Casimir bounds for spins 1 on a centred icosahedron

All 13 sites have spin s = 1. H = Σ J Sᵢ·Sⱼ over 42 bonds:
J = 2 on the path 1–2–…–12, 1–3, 1–6, 1–10, 1–12, 2–4, 2–9, 2–10, 3–5, 3–6, 4–8, 4–9, 5–7, 5–8, 6–12, 7–11, 7–12, 8–11, 9–11, 10–12
J = 1 on 1–13, 2–13, 3–13, 4–13, 5–13, 6–13, 7–13, 8–13, 9–13, 10–13, 11–13, 12–13
Bound E₀, the lowest of its 1,594,323 energies, by splitting H into solvable pieces.

Bounds are rounded outwards (lower ones down, upper ones up). Gaps, the slack and its shares come from the printed numbers.

If H is a sum of pieces, E₀ is at least the sum of their lowest eigenvalues. S(A) sums the spins on the sites A, so S(A)² = Σ s(s+1) + 2Σ Sᵢ·Sⱼ. Two such spins of sizes a and b, coupled to c (written a ⊗ b → c), have S(A)·S(B) = [c(c+1) − a(a+1) − b(b+1)]/2. Images are under the 120 symmetries generated by (1 2)(4 6)(7 8)(9 12), (3 10)(4 9)(5 11)(6 12) and (2 3)(5 9)(6 10)(7 11).

Minimizing each bond, E₀ ≥ −30×2×1×(1 + 1) − 12×1×(1 + 1) = −144. That would need S₁₃·S(1…12) = −12×2 = −24, below its minimum −13.

A star is a site with some of its neighbours. A linear program shares the couplings among stars:
  S₁·S(2,3,6,10,12,13) ≥ −1×(6 + 1) = −7 [12 images]
Pairs in several pieces get their full J: 2×1 = 2 on 1–2 (and pairs equivalent by symmetry). So E₀ ≥ −12×7 = −84. No weights do better: ⟨Sᵢ·Sⱼ⟩ = −1.2 on 1–2; −1 on 1–13 (and images) obeys all such inequalities at this energy. But it makes S(1,2,3,13)² = 8 + 2×(−3×1.2 − 3×1) = −5.2, below its minimum 0.

Adding triangles and tetrahedra:
  0.1 S(1,2,3,13)² ≥ 0 [20 images]
  0.4 S(1,2,3)² ≥ 0 [20 images]
Pairs in several pieces get their full J: 2×0.8 + 2×0.2 = 2 on 1–2; 5×0.2 = 1 on 1–13 (and pairs equivalent by symmetry). Subtract the squares' s(s+1) terms, 32×2 = 64. So E₀ ≥ −64. Bicliques such as S(1,13)·S(2,3,6,10,12) gain nothing.

S(A)², S(B)² and S(A)·S(B) commute, so mixed pieces are solvable too, bonded or not:
  (17/52) S₁·S(2,3,6,10,12,13) + (17/312) S(2,3,6,10,12,13)² is least at 1 ⊗ 3 → 2: (17/52)×(−4) + (17/312)×12 = −17/26 [12 images]
  (19/52) S₁·S(2,3,6,10,12) + (19/312) S(2,3,6,10,12)² is least at 1 ⊗ 3 → 2: (19/52)×(−4) + (19/312)×12 = −19/26 [12 images]
  −(1/13) S₁·S(4,5,7,9,13) + (1/78) S(4,5,7,9,13)² is least at 1 ⊗ 3 → 4: −(1/13)×3 + (1/78)×12 = −1/13 [60 images]
Pairs in several pieces get their full J: 2×19/52 + 2×17/52 + 2×19/156 + 2×17/156 + 6×1/39 = 2 on 1–2; 2×19/156 + 2×17/156 + 6×1/39 − 8×1/13 = 0 on 1–4; 17/52 + 5×17/156 + 20×1/39 − 5×1/13 = 1 on 1–13 (and pairs equivalent by symmetry). Subtract the squares' s(s+1) terms, (297/26)×2 = 297/13. So E₀ ≥ −12×17/26 − 12×19/26 − 60×1/13 − 297/13 = −573/13.

Any state's mean energy bounds E₀ from above. A collinear state with 2, 3, 6, 7, 8, 10 down frustrates 16 bonds and gives −20×2 − 6×1 + 6×1 + 10×2 = −20. In a coupled state Sᵢ acts as gᵢS(A) (projection theorem), with g = 1 at first. Joining A to B adds the energy K times the product S(A)·S(B), where K = Σ J gᵢgⱼ over the bonds between them:
  Align S(1,9) to 2: g = 1/2.
  Align S(4,6) to 2: g = 1/2.
  Align S(8,12) to 2: g = 1/2.
  Align S(10,13) to 2: g = 1/2, inner bonds 1×1 = 1.
  S₃ with S(4,6), 1 ⊗ 2 → 1: product (2 − 2 − 6)/2 = −3, K = 2×2×(1/2) = 2, energy −6; g scales by (2 − 3)/2 = −1/2 and 3/2.
  S(3,4,6) with S₇, 1 ⊗ 1 → 2: product (6 − 2 − 2)/2 = 1, K = 2×(3/4) = 1.5, energy 1.5; g scales by 1/2 and 1/2.
  S(10,13) with S₁₁, 2 ⊗ 1 → 1: product (2 − 6 − 2)/2 = −3, K = 2×(1/2) + 1×(1/2) = 1.5, energy −4.5; g scales by (6 − 3)/2 = 3/2 and −1/2.
  S(1,9) with S(10,11,13), 2 ⊗ 1 → 2: product (6 − 6 − 2)/2 = −1, K = 2×2×(1/2)×(3/4) + 2×1×(1/2)×(3/4) + 2×(−1/2)×(1/2) = 1.75, energy −1.75; g scales by (6 − 1)/6 = 5/6 and 1/6.
  S(3,4,6,7) with S₅, 2 ⊗ 1 → 1: product (2 − 6 − 2)/2 = −3, K = 2×(−1/4) + 2×2×(3/8) + 2×(1/2) = 2, energy −6; g scales by (6 − 3)/2 = 3/2 and −1/2.
  S(3…7) with S(8,12), 1 ⊗ 2 → 1: product (2 − 2 − 6)/2 = −3, K = 2×2×(1/2)×(9/16) + 2×(−1/2)×(1/2) + 2×2×(1/2)×(3/4) = 2.125, energy −6.375; g scales by (2 − 3)/2 = −1/2 and 3/2.
  S₂ with S(3…8,12), 1 ⊗ 1 → 2: product (6 − 2 − 2)/2 = 1, K = 2×(3/16) + 2×(−9/32) = −0.1875, energy −0.1875; g scales by 1/2 and 1/2.
  S(1,9,10,11,13) with S(2…8,12), 2 ⊗ 2 → 0: product (0 − 6 − 6)/2 = −6, K = 149/96, energy −9.3125.
So E₀ ≤ 1 − 2×6 + 1.5 − 4.5 − 1.75 − 6.375 − 0.1875 − 9.3125 = −31.625, with S = 0.

method | certified E₀ | relative gap to −37.658
42 bonds | ≥ −144.000 | 282%
+ 4767 stars | ≥ −84.000 | 123%
+ 70 triangles and tetrahedra | ≥ −64.000 | 70%
+ 402 bicliques | ≥ −64.000 | 70%
84 pieces as above | ≥ −44.077 | 17%
SDP, ⟨O†O⟩ ≥ 0 for O linear in the spins (4 moments, <0.1 s) | ≥ −54.495 | 45%
SDP, O quadratic (56 moments, 0.2 s) | ≥ −40.167 | 6.7%
collinear | ≤ −20.000 | 47%
coupled | ≤ −31.625 | 16%
matrix-product state (80 multiplets kept, S = 0, 3 s) | ≤ −37.658 | 0

Uncertified ⟨Sᵢ·Sⱼ⟩, averaged over images, in the matrix-product state (coupled state in brackets): −0.594 (−0.494) on 1–2, −0.167 (−0.167) on 1–13. The last split's slack, −37.658 + 44.077 = 6.419, divides among its pieces by how far their means in that state (from unrounded correlations) exceed their minima:
piece | mean | minimum | share with images
−(1/13) S₁·S(4,5,7,9,13) + (1/78) S(4,5,7,9,13)² | −0.010 | −1/13 | 63%
(19/52) S₁·S(2,3,6,10,12) + (19/312) S(2,3,6,10,12)² | −0.606 | −19/26 | 23%
(17/52) S₁·S(2,3,6,10,12,13) + (17/312) S(2,3,6,10,12,13)² | −0.578 | −17/26 | 14%